Lattice gas on a chain with the infinite-range repulsion 81(2/3)ʳ, altered at short range

Each site of an infinite chain holds at most one classical particle, and every pair at distance r costs V(r) = 81(2/3)ʳ, except that V(2) = 16. Bound the least energy per site, E₀, over all configurations of density θ = 2/7, 3/10, 4/7 or 7/10.

Bounds, including those on the terms of a sum, are rounded outwards (lower ones down, upper ones up). Gaps come from the printed bounds.

Number the particles along the chain. The distance from one to its k-th successor is an integer with mean k/θ. If a potential U is convex, Jensen's inequality says that it costs least when that distance takes only the two nearest integers. Summing over k gives Hubbard's lower bound.

Here V = 54, 16, 24, 16, 32/3, 64/9, … is not convex, as its second difference is −16 at r = 3. The greatest convex U below V differs from it in U(3) = 1856/135, U(4) = 1552/135, U(5) = 416/45 and U(6) = 944/135.

Another bound treats distances below R exactly, by a linear program over the frequencies of R-site windows. The positive tail can be dropped, or kept as a convex potential by extending it linearly inwards. For R = 3 the extension is 40 and 32 at r = 1 and 2, which leaves 14 and −16 for the windows. Hubbard's bound on the convex part is then added to theirs.

At θ = 2/7, k = 1 to 2 cost at least (U(3) + U(4))/2 ≥ 12.6222 and U(7) ≥ 4.7407 per particle. Each further 2 in k adds 7 to the distances, and all those terms add at least 1.5380. The sum, times θ, gives E₀ ≥ 5.4002. The most even pattern, 1001000 repeated, has E ≤ 7.5083. Repeating 1010000 does better, with E ≤ 5.6627. So Hubbard's bound leaves a gap of 4.6% of that energy. The table gives the lower bounds from windows, with their gaps.

R | tail dropped | tail kept
3 | 0 (100%) | 2.9367 (48%)
6 | 3.4285 (39%) | 5.6034 (1.0%)
8 | 4.7619 (16%) | 5.6034 (1.0%)
10 | 5.4391 (3.9%) | 5.6369 (0.46%)

So 5.6369 ≤ E₀ ≤ 5.6627.

At θ = 3/10, k = 1 to 3 cost at least (2U(3) + U(4))/3 ≥ 12.99753, (U(6) + 2U(7))/3 ≥ 5.49135 and U(10) ≥ 1.40466 per particle. Each further 3 in k adds 10 to the distances, and all those terms add at least 0.49887. The sum, times θ, gives E₀ ≥ 6.1177. The most even pattern, 1001001000 repeated, has E ≤ 8.6304. Domains that repeat 1010000 on 7/15 and 1010100001010000 on 8/15 of the chain do better, with E ≤ 6.5406. So Hubbard's bound leaves a gap of 6.5%.

R | tail dropped | tail kept
3 | 0 (100%) | 3.8303 (41%)
6 | 4.0000 (39%) | 6.4574 (1.3%)
8 | 5.5111 (16%) | 6.4574 (1.3%)
10 | 6.1432 (6.1%) | 6.5043 (0.55%)

So 6.5043 ≤ E₀ ≤ 6.5406.

At θ = 4/7, k = 1 to 4 cost at least (U(1) + 3U(2))/4 = 25.5, (U(3) + U(4))/2 ≥ 12.6222, (3U(5) + U(6))/4 ≥ 8.6814 and U(7) ≥ 4.7407 per particle. Each further 4 in k adds 7 to the distances, and all those terms add at least 4.6636. The sum, times θ, gives E₀ ≥ 32.118. The most even pattern, 1101010 repeated, has E ≤ 36.962. Repeating 11101010101010 does better, with E ≤ 36.306. So Hubbard's bound leaves a gap of 12%.

R | tail dropped | tail kept
3 | 14.571 (60%) | 34.675 (4.5%)
6 | 28.666 (21%) | 36.015 (0.80%)
8 | 32.899 (9.4%) | 36.241 (0.18%)
10 | 34.780 (4.2%) | 36.291 (0.041%)

So 36.291 ≤ E₀ ≤ 36.306.

At θ = 7/10, k = 1 to 7 cost at least (4U(1) + 3U(2))/7 ≥ 37.71428, (U(2) + 6U(3))/7 ≥ 14.06984, (5U(4) + 2U(5))/7 ≥ 10.85291, (2U(5) + 5U(6))/7 ≥ 7.63597, (6U(7) + U(8))/7 ≥ 4.51499, (3U(8) + 4U(9))/7 ≥ 2.55849 and U(10) ≥ 1.40466 per particle. Each further 7 in k adds 10 to the distances, and all those terms add at least 1.81913. The sum, times θ, gives E₀ ≥ 56.399. The most even pattern, 1110110110 repeated, has E ≤ 65.431. Domains that repeat 1111010111101010 on 8/15 and 1111010 on 7/15 of the chain do better, with E ≤ 63.341. So Hubbard's bound leaves a gap of 11%.

R | tail dropped | tail kept
3 | 28.000 (56%) | 60.630 (4.3%)
6 | 52.266 (17%) | 63.257 (0.13%)
8 | 58.518 (7.6%) | 63.257 (0.13%)
10 | 61.257 (3.3%) | 63.304 (0.058%)

So 63.304 ≤ E₀ ≤ 63.341.

The linear programs took 0.7 s.